A correlation in the hard-core lattice gas on the stacked Lieb lattice with two types of bond

The infinite stacked Lieb lattice has sites A, B and C in each cell (x,y,z). With a bare letter meaning cell 0, the bonds of type 1 are the translates of A–B, A–B(−1,0,0), A–C, A–C(0,−1,0), B–B(0,0,1) and C–C(0,0,1); those of type 2 are the translates of A–A(0,0,1). Each site holds n = 0 or 1 particles. The Boltzmann weight has a factor (1 − nᵢnⱼ) for each bond of type 1, 10^(nᵢnⱼ) for each bond of type 2 and (1/5)^nᵢ for each site. Bound ⟨nᵢnⱼ⟩ on sites A and A(0,0,1), averaged over the lattice's symmetries, in any periodic Gibbs state.

Bounds are rounded outwards (lower ones down, upper ones up), and the gaps between them come from the printed numbers.

Averaging over lattice symmetries keeps a state Gibbs. In a Gibbs state any finite set of free sites has Boltzmann probabilities given its boundary (the Dobrushin–Lanford–Ruelle equations), but the boundary's distribution is unknown. So any quantity's average lies between its least and greatest conditional mean, and terms that average to zero by symmetry may be added to it first. The tables give these conditional means, with one boundary state for each distinct row of means, and in each ⟨X⟩ is the wanted average. Boundary states that break an exclusion, or leave the free sites no allowed state, cannot occur and are left out.

Let site 0 = A be free, with the boundary 1 = B, 2 = B(−1,0,0), 3 = C, 4 = C(0,−1,0), 5 = A(0,0,1), 6 = A(0,0,−1). Take X = (n₀n₅ + n₀n₆)/2, Y = n₀ and V = (n₅ + n₆)/2. By symmetry ⟨Y⟩ = ⟨V⟩.
boundary | odds 0:1 | X | Y | V | X + (17/6)(Y − V)
000000 | 5:1 | 0 | 1/6 | 0 | 0.472
000001 | 1:2 | 1/3 | 2/3 | 1/2 | 0.806
000011 | 1:20 | 20/21 | 20/21 | 1 | 103/126
000100 | 1:0 | 0 | 0 | 0 | 0
000101 | 1:0 | 0 | 0 | 1/2 | −1.417
000111 | 1:0 | 0 | 0 | 1 | −2.833
X is least at 000000, 000100 and two other rows, so ⟨X⟩ ≥ 0. X + (17/6)(Y − V) is greatest at 000011, so ⟨X⟩ ≤ 103/126.

Using every such identity gives a linear program for the boundary states' probabilities. Each row below adds one set of free sites, which replaces any that it contains. Gaps are relative to |⟨nᵢnⱼ⟩|, which is 0.760 at the Monte Carlo estimate.
region added | unknowns | ⟨nᵢnⱼ⟩ ≥ | ⟨nᵢnⱼ⟩ ≤ | gap | time
each single site | 27 | 0.000 | 0.815 | 107% | 0.01 s
B, B(0,0,1) | 42 | 0.098 | 0.815 | 94% | 0.01 s
B(−1,0,0), A | 96 | 0.606 | 0.794 | 25% | 0.03 s
A, A(0,0,1) | 143 | 0.618 | 0.780 | 21% | 0.05 s
B, B(0,0,1), B(0,0,2) | 203 | 0.626 | 0.780 | 20% | 0.07 s
B(−1,0,−1), B(−1,0,0), A | 419 | 0.658 | 0.775 | 15% | 0.2 s
B(−1,0,−1), B(−1,0,0), A, B(−1,0,1) | 479 | 0.660 | 0.774 | 15% | 0.2 s
B(0,0,−1), A, B, A(1,0,0), B(0,0,1) | 815 | 0.661 | 0.774 | 15% | 0.5 s

In row 6, the range is [0.000, 0.889] from one region and its own symmetries alone, [0.010, 0.807] with identities between single sites and [0.554, 0.781] with those between pairs. Using translations as the only lattice symmetry gives [0.000, 0.795]. The largest shifts, in total variation, that each neighbour alone can cause in a site's distribution sum to as much as 4×20/21 + 2×1/2 ≈ 4.81, so Dobrushin's criterion does not apply. With the weight 10^(nᵢnⱼ) changed to w^(nᵢnⱼ), row 6 gives [0.068, 0.125] at w = 4, [0.161, 0.310] at w = 6 and [0.941, 0.963] at w = 20.